Anticommutation bounds for Ising bonds with mixed axes on a wheel of 12 with spokes to alternate sites

With Pauli matrices X, Y, Z on 13 sites, H is the sum of
−3XᵢXⱼ on i–j = 3–4, 5–6, 8–9, 10–11
−2ZᵢZⱼ on i–j = 1–2, 1–12, 2–3, 3–13, 11–12, 11–13
−YᵢYⱼ on i–j = 1–13, 4–5, 5–13, 6–7, 7–8, 7–13, 9–10, 9–13
Bound its lowest eigenvalue E₀.

Bounds, including those on the stars' eigenvalues, are rounded outwards (lower ones down, upper ones up). Percentages come from the printed bounds.

The 18 terms alone give E₀ ≥ −4×3 − 6×2 − 8×1 = −32. If strings P anticommute in pairs, (Σ cP)² = Σ c². Split H into such groups, and add up their minima:
  −3X₃X₄ − 2Z₂Z₃ ≥ −√13
  −3X₅X₆ − Y₆Y₇ ≥ −√10
  −3X₈X₉ − Y₇Y₈ ≥ −√10
  −3X₁₀X₁₁ − 2Z₁₁Z₁₂ ≥ −√13
  −2Z₁Z₂ − Y₁Y₁₃ ≥ −√5
  −2Z₃Z₁₃ − Y₉Y₁₃ ≥ −√5
  −2Z₁₁Z₁₃ − Y₇Y₁₃ ≥ −√5
  the 4 terms left, one by one, ≥ −5
So E₀ ≥ −2×√13 − 2×√10 − 3×√5 − 2 − 3×1 ≥ −25.244.

Halving some terms between two groups does better:
  −1.5X₃X₄ − 2Z₂Z₃ ≥ −2.5
  −1.5X₃X₄ − Y₄Y₅ ≥ −√3.25
  −1.5X₅X₆ − Y₅Y₁₃ ≥ −√3.25
  −1.5X₅X₆ − Y₆Y₇ ≥ −√3.25
  −1.5X₈X₉ − Y₇Y₈ ≥ −√3.25
  −1.5X₈X₉ − Y₉Y₁₀ ≥ −√3.25
  −1.5X₁₀X₁₁ − 2Z₁₁Z₁₂ ≥ −2.5
  −1.5X₁₀X₁₁ − 2Z₁₁Z₁₃ ≥ −2.5
  −2Z₁Z₂ − 0.5Y₁Y₁₃ ≥ −√4.25
  −2Z₁Z₁₂ − 0.5Y₁Y₁₃ ≥ −√4.25
  −Z₃Z₁₃ − Y₇Y₁₃ ≥ −√2
  −Z₃Z₁₃ − Y₉Y₁₃ ≥ −√2
So E₀ ≥ −3×2.5 − 5×√3.25 − 2×√4.25 − 2×√2 ≥ −23.466.

Or split H into stars, each with half of each of one site's bonds. Their lowest eigenvalues are at least −2.062 for {1}, −2 for {2,12}, −2.501 for {3,11}, −1.582 for {4,6,8,10}, −1.803 for {5,9}, −1.5 for {7} and −2.829 for {13}, so E₀ ≥ −25.327.

From above, take a stabilizer state with X₅X₆ = X₈X₉ = Z₁Z₂ = Z₁Z₁₂ = Z₂Z₃ = Z₃Z₁₃ = Z₁₁Z₁₂ = +1. Then Z₁₁Z₁₃ = Z₁Z₂·Z₁Z₁₂·Z₂Z₃·Z₃Z₁₃·Z₁₁Z₁₂ = +1. The other 10 terms average 0, as each anticommutes with one of these (X₃X₄ with Z₂Z₃, X₁₀X₁₁ with Z₁₁Z₁₂, Y₁Y₁₃ with Z₁Z₂, Y₄Y₅ with X₅X₆, Y₅Y₁₃ with X₅X₆, Y₆Y₇ with X₅X₆, Y₇Y₈ with X₈X₉, Y₇Y₁₃ with Z₃Z₁₃, …). So E₀ ≤ −2×3 − 6×2 = −18.

A Lanczos vector on 8192 states certifies E₀ ≤ −21.88335. Relative to that upper bound, the groups are 7.2% off, the stars 16% and the stabilizer state 18%. A moment bound minimizes ⟨H⟩ requiring only ⟨O†O⟩ ≥ 0, for O in the span of 1 and:
  the 39 single Paulis (34 moments after symmetry): no gain over −32
  the 18 terms, knowing only which anticommute (Lovász): E₀ ≥ −22.882, 4.6% off
  the terms, with their true products (80 moments): E₀ ≥ −22.882, 4.6% off
  + all strings on a site or bond (193 moments, 0.1 s): E₀ ≥ −22.185, 1.4% off
  + products of touching terms (414 moments, 0.3 s): E₀ ≥ −21.8868, 0.016% off
  + products of any two terms (1422 moments, 3 s): E₀ ≥ −21.88336, <0.001% off

Uncertified means of each type of term:
term | Lovász | last relaxation | a ground state
XX | 0.723 | 0.694 | 0.694
ZZ | 0.817 | 0.811 | 0.811
YY | 0.550 | 0.477 | 0.477